Temple and Lehmann bounds for the Cornell potential for bottomonium in the s wave

In the continuum in three dimensions, H = −0.2∇² + V(r), in GeV and GeV⁻¹, for two quarks of mass 5, with V(r) = −0.4/r + 0.15r. Bound the lowest level E with ℓ = 0, using N-term polynomials in r times r e^(−1.25r) or in r² times r e^(−0.5r²) as reduced radial functions. Errors are relative to the kinetic energy.

Bounds are rounded outwards (lower ones down, upper ones up), and Temple's parameter ρ is rounded down; the bound on V may have an extra margin. Errors and the gap come from the printed numbers.

Temple's bound, E ≥ ⟨H⟩ − σ²/(ρ − ⟨H⟩) with σ² = ⟨H²⟩ − ⟨H⟩², follows from (H − E)(H − ρ) ≥ 0. It needs a ρ above ⟨H⟩ and no higher than the rest of this sector's spectrum. Interval arithmetic shows V ≥ 0.5399 − 0.886/r. That Coulomb potential, a constant plus 0.2[−b/r] with b = 4.43, adds 0.2[−b²/(2n + 2)²] to that constant for n nodes. It therefore has its second level at 0.5399 + 0.2[−(4.43/4)²] ≈ 0.2946, so take ρ = 0.29. For reference, node counting gives −0.014201503 < E < −0.014201502, with a kinetic energy near 0.342. The tables give the N-term Ritz upper bound, that state's variance and Temple bound, and Lehmann's lower bound. Brackets give errors from the middle of the node count's interval.

For u = r e^(−1.25r), Hu/u = 0.1/r − 0.3125 + 0.15r. ⟨1/r⟩ = 5/4 = 1.25 and ⟨r⟩ = 6/5 = 1.2, so ⟨H⟩ ≈ −0.00750000. The square is 0.01/r² − 0.0625/r + 0.12765625 − 0.09375r + 0.0225r², so ⟨H²⟩ ≈ 0.031250 − 0.078125 + 0.127656 − 0.112500 + 0.043200 ≈ 0.011481 and σ² ≈ 0.011425. Temple subtracts 0.011425/0.29750 ≈ 0.03840.
With u normalized and ru added, the matrices of 1, H and H² are S ≈ [[1, 1.2], [1.2, 1.92]], H ≈ [[−0.0075, 0.013], [0.013, 0.296]] and G ≈ [[0.0114813, −0.0229125], [−0.0229125, 0.29646]]. From the unrounded entries, Ritz's equation is λ² − 0.521667λ − 0.00497708 ≈ 0. Lehmann's bound, the best Temple bound in the span, is the root below ρ of det(G − ρH − λ(H − ρS)), here λ² − 2.42799λ − 0.0624859 ≈ 0.
N | Ritz | its σ² | its Temple bound | Lehmann
1 | −0.0075 (2.0%) | 0.0114 | −0.046 (9.3%) | −0.046 (9.3%)
2 | −0.0093 (1.4%) | 0.0202 | −0.077 (18%) | −0.026 (3.4%)
3 | −0.01341 (0.23%) | 0.00214 | −0.0205 (1.8%) | −0.0158 (0.47%)
4 | −0.014180 (0.0063%) | 0.000149 | −0.01467 (0.14%) | −0.01437 (0.049%)
6 | −0.0141970 (0.0013%) | 0.0000322 | −0.01431 (0.032%) | −0.014226 (0.0072%)
8 | −0.014201440 (0.000018%) | 1.55×10⁻⁶ | −0.0142066 (0.0015%) | −0.01420239 (0.00026%)
At N = 8 (50 ms), the Ritz state's innermost 1% of probability carries 86% of σ², and its outermost 1% carries 2%. The node count's ρ = 0.439 would take Lehmann's bound to −0.01420185 (0.00010%).

For u = r e^(−0.5r²), Hu/u = −0.4/r + 0.6 + 0.15r − 0.2r². ⟨1/r⟩ = 2/√π ≈ 1.1283792, ⟨r⟩ = 2/√π ≈ 1.1283792 and ⟨r²⟩ = 3/2 = 1.5, so ⟨H⟩ ≈ 0.0179052. The square is 0.16/r² − 0.48/r + 0.24 + 0.34r − 0.2175r² − 0.06r³ + 0.04r⁴, so ⟨H²⟩ ≈ 0.3200000 − 0.5416220 + 0.2400000 + 0.3836489 − 0.3262500 − 0.1354055 + 0.1500000 ≈ 0.0903714 and σ² ≈ 0.090051. Temple subtracts 0.090051/0.27209 ≈ 0.3310.
Adding r²u gives S ≈ [[1, 1.5], [1.5, 3.75]], H ≈ [[0.0179052, 0.0371621], [0.0371621, 0.937838]] and G ≈ [[0.0903714, 0.0570778], [0.0570778, 0.692948]]. From the unrounded entries, Ritz's equation is λ² − 0.595664λ + 0.0102741 ≈ 0. Lehmann's is λ² − 0.769465λ − 0.286802 ≈ 0.
N | Ritz | its σ² | its Temple bound | Lehmann
1 | 0.018 (9.4%) | 0.0901 | −0.314 (88%) | −0.314 (88%)
2 | 0.018 (9.4%) | 0.0921 | −0.321 (90%) | −0.275 (76%)
3 | −0.0002 (4.1%) | 0.08352 | −0.289 (80%) | −0.199 (54%)
4 | −0.002 (3.6%) | 0.0848 | −0.293 (82%) | −0.197 (53%)
6 | −0.0071 (2.1%) | 0.0804 | −0.278 (77%) | −0.177 (48%)
8 | −0.0093 (1.4%) | 0.0763 | −0.265 (73%) | −0.169 (45%)
At N = 8 (50 ms), the Ritz state's innermost 1% of probability carries 82% of σ², and its outermost 1% carries 1%.

With ρ = 0.29, the tables give at best −0.01420239 ≤ E ≤ −0.014201440, a gap of 0.00028%.